Consistent marginals for the spin-(½, 2) XX two-leg ladder with single-ion anisotropy and biquadratic exchange

Each cell n ∈ ℤ has spins aₙ and bₙ of lengths ½ and 2 (ħ = 1), and

H = Σₙ [aˣₙaˣₙ₊₁ + aʸₙaʸₙ₊₁ + bˣₙbˣₙ₊₁ + bʸₙbʸₙ₊₁ − (aˣₙbˣₙ + aʸₙbʸₙ) + (bᶻₙ)² + 0.1 (bₙ·bₙ₊₁)²].

Bound the ground-state energy per cell, e, by requiring a cluster's density matrix to look translation invariant.

Gaps and percentages come from the printed, rounded numbers, unless stated otherwise.

On the consecutive sites b₁, a₂, b₂, a₃, b₃ (written b₁…b₃), sharing each term equally among its copies gives

K = aˣ₂aˣ₃ + aʸ₂aʸ₃ + (1/2) (bˣ₁bˣ₂ + bʸ₁bʸ₂ + bˣ₂bˣ₃ + bʸ₂bʸ₃) − (1/2) (aˣ₂bˣ₂ + aʸ₂bʸ₂ + aˣ₃bˣ₃ + aʸ₃bʸ₃) + (1/3) [(bᶻ₁)² + (bᶻ₂)² + (bᶻ₃)²] + (1/20) [(b₁·b₂)² + (b₂·b₃)²],

whose translates add up to H. The lowest sectors of K begin at −2.70245 for total Sᶻ = 0 (74 states), −2.661 for ±1 (70) and −2.490 for ±2 (58). So e ≥ −2.7025 (bounds are verified and rounded outwards). Averaged over translations, the true state has the same reduced density matrix (marginal) on b₁a₂b₂ and b₂a₃b₃, and minimizing ⟨K⟩ under that condition raises the bound to −2.6559. To see what matters, each row below requires one more operator to have the same mean on all its copies in the cluster. Each was picked for its gain and simplicity, from up to 13 tried at that step.

operator | copies' means in the previous optimal density matrix | e ≥ | part of the full gain so far | lost if only this row is dropped (from unrounded values)
(bᶻₙ)² | 0.46, 0.64, 0.54 | −2.6766 | 56% | 18%
bˣₙbˣₙ₊₁ + bʸₙbʸₙ₊₁ | −4.11, −3.97 | −2.6725 | 64% | 2%
aˣₙbˣₙ + aʸₙbʸₙ | 1.082, 1.099 | −2.6717 | 66% | 5%
bᶻₙaᶻₙ₊₁ | −0.050, −0.041 | −2.6714 | 67% | 8%
bˣₙaˣₙ₊₁ + bʸₙaʸₙ₊₁ | −0.990, −1.009 | −2.6677 | 75% | 7%
(bᶻₙ)³bᶻₙ₊₁ | −0.282, −0.307 | −2.6666 | 77% | 3%
bᶻₙbᶻₙ₊₁ | −0.209, −0.198 | −2.6659 | 79% | 2%

The multipliers of these conditions add terms that cancel between translates. Rounded, they give the certificate

K′ = aˣ₂aˣ₃ + aʸ₂aʸ₃ + 0.4 (bˣ₁bˣ₂ + bʸ₁bʸ₂) + 0.6 (bˣ₂bˣ₃ + bʸ₂bʸ₃) − 0.65 (aˣ₂bˣ₂ + aʸ₂bʸ₂) − 0.35 (aˣ₃bˣ₃ + aʸ₃bʸ₃) + 0.15 (bᶻ₁)² + 0.5 (bᶻ₂)² + 0.35 (bᶻ₃)² + 0.05 (b₁·b₂)² + 0.05 (b₂·b₃)² − 0.5 bᶻ₁aᶻ₂ + 0.5 bᶻ₂aᶻ₃ + 0.35 (bˣ₁aˣ₂ + bʸ₁aʸ₂) − 0.35 (bˣ₂aˣ₃ + bʸ₂aʸ₃) + 0.1 (bᶻ₁)³bᶻ₂ − 0.1 (bᶻ₂)³bᶻ₃ − 0.15 bᶻ₁bᶻ₂ + 0.15 bᶻ₂bᶻ₃.

The lowest sectors of K′ begin at −2.66744 for total Sᶻ = 0, −2.662 for ±1 and −2.556 for ±2. So e ≥ −2.6675. The last row's −2.6659 uses the multipliers before rounding, and the full −2.6559 uses all the conditions, in separate certificates.

Matrix-product states of bond dimension χ give e ≤ −2.533 (χ = 2), −2.557 (χ = 4), −2.569 (χ = 8) and −2.571 (χ = 16 to 32). The best product state found has −2.409, so the correlation energy is about 0.162. The table's three lower bounds impose no condition, equal means for the terms of H, and equal marginals. The gap from the third to −2.571 is given relative to the correlation energy.

best cluster tried of each length | states | no condition | terms of H | marginals | gap | time
a₁…b₂ | 100 | −2.733 | −2.733 | −2.733 | 100% | 0.1 s
b₁…b₃ | 500 | −2.7025 | −2.6715 | −2.6559 | 52% | 0.8 s
a₁…b₃ | 1000 | −2.6661 | −2.647 | −2.637 | 41% | 3 s

Hence −2.637 ≤ e ≤ −2.571. The lower bound comes from the marginals on a₁…b₃, by a separate certificate that is not printed. On a₁…b₃, operators outside H close 13% of the gap left at −2.647.

uncertified mean (a selection) | optimum on 5 spins | on 6 | trial state
aˣₙaˣₙ₊₁ + aʸₙaʸₙ₊₁ | −0.297 | −0.268 | −0.263
bˣₙbˣₙ₊₁ + bʸₙbʸₙ₊₁ | −4.045 | −4.013 | −3.906
aˣₙbˣₙ + aʸₙbʸₙ | 1.082 | 1.105 | 1.092
(bᶻₙ)² | 0.576 | 0.603 | 0.662
(bₙ·bₙ₊₁)² | 21.923 | 21.458 | 20.272
bᶻₙaᶻₙ₊₁ | −0.039 | −0.040 | −0.026
bˣₙaˣₙ₊₁ + bʸₙaʸₙ₊₁ | −1.001 | −1.008 | −0.980
(bᶻₙ)³bᶻₙ₊₁ | −0.310 | −0.280 | −0.183

The optimum has entropy 0.61 bits on b₁…b₃ but 1.87 on b₁a₂b₂, a drop that no translation-invariant state can have. On a₁…b₃ the drop is 0.80 bits.

With coefficient g on O = (bₙ·bₙ₊₁)², equal marginals within b₁…b₃ and freshly optimized trial states with χ ≤ 16 give:

g | e ≥ | e ≤ | product state | gap | ⟨O⟩ at the optimum | in the trial state
0.05 | −3.780 | −3.612 | −3.397 | 78% | 22.920 | 21.301
0.1 | −2.6559 | −2.571 | −2.409 | 52% | 21.923 | 20.273
0.15 | −1.649 | −1.595 | −1.423 | 31% | 16.060 | 18.580
0.2 | −0.969 | −0.824 | −0.525 | 48% | 10.786 | 12.381
0.3 | −0.109 | 0.135 | 0.711 | 42% | 7.725 | 7.800